Testing second-order perturbation theory for a hindered plane rotor

(a) A plane rotor has H = −d²/dθ² + V with V = −(1/2) cos θ + 2 cos 2θ, on 2π-periodic functions and in units of its rotational constant. E₀ is its lowest energy among states odd in θ. Let C be the energy through second order in P = V. First order is too high and the second-order term is negative, which suggests E₀ ≥ C. Prove or refute this.
(b) As in (a), with V = −(1/2) cos θ + 4 cos 2θ.

Bounds are rounded outwards (lower ones down, upper ones up), energy variances are rounded up, and in the proof C is rounded towards E₀. Gaps and percentages come from the rounded numbers as printed.

(a) Writing ψ = f(θ) sin θ turns H into −∇² + V on f, where ∇²f = f″ + 2f′ cot θ, with weight sin²θ, and V gains the constant 1. With c = cos θ ∈ [−1, 1] and the constant 1 included, V = 4c² − c/2 − 1.

Without P = 4c² − c/2 − 2 the state is φ = 1, at energy 1. Averaging over the normalized measure, ⟨cⁿ⁺²⟩/⟨cⁿ⟩ = (n + 1)/(n + 4) and odd moments vanish, so ⟨c²⟩ = 1/4 and ⟨c⁴⟩ = 1/8. Then the first order is ⟨4c² − c/2 − 2⟩ = 1 − 2 = −1. The correction gφ solves −∇²g = −4c² + c/2 + 1, and matching powers gives g = c/6 − c²/2. The second order is
  ⟨g(P + 1)⟩ = ⟨−2c⁴ + 11c³/12 + 5c²/12 − c/6⟩ = −1/4 + 5/48 = −7/48
so C = 1 − 1 − 7/48 = −7/48 < −0.1458.

Let E₁ be the next level in this sector. Without V, level n is n(n + 2). Since
  V + 65/64 = 4c² − c/2 + 1/64 = 4(c − 1/16)² ≥ 0
min–max gives E₁ ≥ 3 − 65/64 = 127/64 > 15/8. If E₁ ≥ ρ, then (H − E₀)(H − ρ) ≥ 0, so a state of mean energy η < ρ and variance σ² gives Temple's bounds η − σ²/(ρ − η) ≤ E₀ ≤ η.

For f = 1 + c/10 − 2c²/5, Hf = −8c⁴/5 + 3c³/5 + 23c²/20 − 3c/10 − 1/5. Averaging over the normalized measure, ⟨cⁿ⁺²⟩/⟨cⁿ⟩ = (n + 1)/(n + 4) and odd moments vanish, so ⟨c²⟩ = 1/4, ⟨c⁴⟩ = 1/8, ⟨c⁶⟩ = 5/64 and ⟨c⁸⟩ = 7/128. Then
  ‖f‖² = ⟨4c⁴/25 − 2c³/25 − 79c²/100 + c/5 + 1⟩ = 1/50 − 79/400 + 1 = 329/400
  (f, Hf) = ⟨16c⁶/25 − 2c⁵/5 − 2c⁴ + 167c³/200 + 6c²/5 − 8c/25 − 1/5⟩ = 1/20 − 1/4 + 3/10 − 1/5 = −1/10
  ‖Hf‖² = ⟨64c⁸/25 − 48c⁷/25 − 83c⁶/25 + 117c⁵/50 + 641c⁴/400 − 93c³/100 − 37c²/100 + 3c/25 + 1/25⟩ = 7/50 − 83/320 + 641/3200 − 37/400 + 1/25 = 91/3200
so η = (−1/10)/(329/400) = −40/329 and σ² = (91/3200)/(329/400) − (40/329)² < 0.0198. Thus E₀ ≥ −40/329 − 0.0198/(15/8 + 40/329) > −0.1315. That exceeds C, so the claim is true here.

So −0.1315 ≤ E₀ ≤ −0.1215, a gap of 0.53% of the height above the bottom of the well (1.89). Numerically (uncertified) E₀ ≈ −0.12253. On the same scale the lower bound misses it by 0.47%, and the upper by 0.054%. C ≈ −0.14583 lies below the numerical E₀ by 1.2% of that scale.

(b) With c = cos θ ∈ [−1, 1] and the constant 1 included, V = 8c² − c/2 − 3.

Without P = 8c² − c/2 − 4 the state is φ = 1, at energy 1. Averaging over the normalized measure, ⟨cⁿ⁺²⟩/⟨cⁿ⟩ = (n + 1)/(n + 4) and odd moments vanish, so ⟨c²⟩ = 1/4 and ⟨c⁴⟩ = 1/8. Then the first order is ⟨8c² − c/2 − 4⟩ = 2 − 4 = −2. The correction gφ solves −∇²g = −8c² + c/2 + 2, and matching powers gives g = c/6 − c². The second order is
  ⟨g(P + 2)⟩ = ⟨−8c⁴ + 11c³/6 + 23c²/12 − c/3⟩ = −1 + 23/48 = −25/48
so C = 1 − 2 − 25/48 = −73/48 < −1.520.

For real W(θ), integrating ‖f′ + Wf‖² by parts gives H = A†A + U, with A = d/dθ + W and U = V + div W − W², where div W = W′ + 2W cot θ. As A†A ≥ 0, E₀ ≥ inf U, and a number lies under U if the difference can be written with no negative term. With W = (bc + a) sin θ, U = b²c⁴ + 2abc³ + (a² − b² + 4b + 8)c² + (−2ab + 3a − 1/2)c − a² − b − 3, and inf U is largest near a = 0.0882 and b = −1.57. For W = (7/80 − 31c/20) sin θ,
  div W = −31c²/5 + 21c/80 + 31/20 and W² = −961c⁴/400 + 217c³/800 + 15327c²/6400 − 217c/800 + 49/6400
  U = 961c⁴/400 − 217c³/800 − 3807c²/6400 + 27c/800 − 9329/6400
  U + 3/2 = (961/400)(c² − 7c/124 − 1/8)² + (1 − c)(3c/1600 + 13/6400) + 71/25600 ≥ 0
so E₀ ≥ −3/2 = −1.5. That exceeds C, so the claim is true here.

Upper bound. The mean energy of any trial state is at least E₀. Take f = 1 + c/2, so that f′ = −(1/2) sin θ. Averaging over the normalized measure, ⟨cⁿ⁺²⟩/⟨cⁿ⟩ = (n + 1)/(n + 4) and odd moments vanish, so ⟨c²⟩ = 1/4 and ⟨c⁴⟩ = 1/8. Then
  norm = ⟨c²/4 + c + 1⟩ = 1/16 + 1 = 17/16
  kinetic = ⟨−c²/4 + 1/4⟩ = −1/16 + 1/4 = 3/16
  potential = ⟨2c⁴ + 63c³/8 + 27c²/4 − 7c/2 − 3⟩ = 1/4 + 27/16 − 3 = −17/16
and E₀ ≤ (3/16 − 17/16)/(17/16) = −14/17 < −0.823.

A more flexible state does better. Take f = 1 + c/15 − 2c²/3, so that f′ = (4c/3 − 1/15) sin θ. With ⟨c⁶⟩ = 5/64 as well,
  norm = ⟨4c⁴/9 − 4c³/45 − 299c²/225 + 2c/15 + 1⟩ = 1/18 − 299/900 + 1 = 217/300
  kinetic = ⟨−16c⁴/9 + 8c³/45 + 133c²/75 − 8c/45 + 1/225⟩ = −2/9 + 133/300 + 1/225 = 203/900
  potential = ⟨32c⁶/9 − 14c⁵/15 − 298c⁴/25 + 899c³/450 + 298c²/25 − 9c/10 − 3⟩ = 5/18 − 149/100 + 149/50 − 3 = −1109/900
and E₀ ≤ (203/900 − 1109/900)/(217/300) = −302/217 < −1.391.

So −1.500 ≤ E₀ ≤ −1.391, a gap of 4.2% of the height above the bottom of the well (2.61). Numerically (uncertified) E₀ ≈ −1.3987. On the same scale the lower bound misses it by 3.9%, and the upper bounds −0.823 and −1.391 by 22% and 0.30%. C ≈ −1.5208 lies below the numerical E₀ by 4.7% of that scale.